The best order of 5 unequal ions in a quartic well

5 classical particles move on the x axis: 3 of kind A (charge q = 1, trap energy 0.25x⁴), 1 of kind B (charge q = 2, trap energy 0.5x⁴) and 1 of kind C (charge q = 6, trap energy 1.5x⁴). A pair at distance r adds qq′/r. Find the order in the ground state, and enclose its energy E₀.

Bounds, including the cost of other orders, are rounded outwards (lower ones down, upper ones up), and the closest rival's energy down and its slack up. Percentages come from the printed bounds.

In a fixed order each pair energy is convex in x′ − x, so it lies above its tangent at trial positions, a constant force qq′/r². The particles then decouple. With G the net force on one from the others, minimizing qx⁴/4 − Gx gives E ≥ E_trial − Σ [qx⁴/4 − Gx + ¾(G⁴/q)^(1/3)] for that whole order. Take ABAAC at −1.837, −1.184, −0.519, 0.046, 1.172. For each later particle, a row gives the distance, the pair energy and the force on that particle.
A₁ | 0.653, 3.0628, 4.6903 | 1.318, 0.7587, 0.5757 | 1.883, 0.5311, 0.282 | 3.009, 1.994, 0.6627
B₂ | 0.665, 3.0075, 4.5226 | 1.23, 1.626, 1.322 | 2.356, 5.0934, 2.1619
A₃ | 0.565, 1.7699, 3.1326 | 1.691, 3.5482, 2.0983
A₄ | 1.126, 5.3286, 4.7323
particle | G | qx³ | slack
A₁ | −6.2107 | −6.1991 | 6.7×10⁻⁶
B₂ | −3.3162 | −3.3196 | 6.9×10⁻⁷
A₃ | −0.1326 | −0.1398 | 3.2×10⁻⁵
A₄ | 0.0043 | 0.0001 | 0.00033
C₅ | 9.6552 | 9.659 | 3.0×10⁻⁷
The rows' pair energies sum to 6.3466 + 9.7269 + 5.3181 + 5.3286, and the trap adds 6.6778. The minimum for ABAAC is therefore in [33.3976, 33.3980].

trial for ABAAC | lower | upper | gap/E₀
equal spacing 0.8 from −2.1, matched to the equilibrium | 21 | 36 | 45%
equilibrium rounded to 0.1 | 31.4 | 33.5 | 6.3%
equilibrium rounded to 0.01 | 33.340 | 33.399 | 0.18%
equilibrium rounded to 0.001 | 33.39762 | 33.39799 | 0.0011%

The closest rival, BAAAC, taken at −1.632, −0.998, −0.486, 0.066, 1.178, has the unbalanced forces −0.019, 0.005, 0.004, 0.006, −0.002, so it can't go below its energy less its slack, 33.508 − 0.001 = 33.507. Certifying all 10 orders (up to reflection) at their equilibria, in interval arithmetic, took 0.01 s.
rank | order | spacings | E, at least
1 | ABAAC | 0.65, 0.67, 0.56, 1.13 | 33.39797
2 | BAAAC | 0.63, 0.51, 0.55, 1.11 | 33.508
3 | AABAC | 0.51, 0.64, 0.73, 1.15 | 33.548
4 | AAABC | 0.50, 0.49, 0.68, 1.36 | 33.817
5 | ABACA | 0.67, 0.72, 1.19, 1.04 | 34.048
6 | ACAAB | 1.04, 1.17, 0.56, 0.66 | 34.103
7 | AABCA | 0.52, 0.67, 1.41, 1.04 | 34.306
8 | AACAB | 0.53, 1.05, 1.16, 0.70 | 35.01
9 | AACBA | 0.53, 1.06, 1.37, 0.69 | 35.06
10 | AAACB | 0.52, 0.53, 1.14, 1.25 | 35.07
The first equilibrium's energy is at most 33.39798. So 33.39797 ≤ E₀ ≤ 33.39798, and the ground state is ABAAC. Any inequivalent order costs at least 0.11 more, about 0.33% of E₀.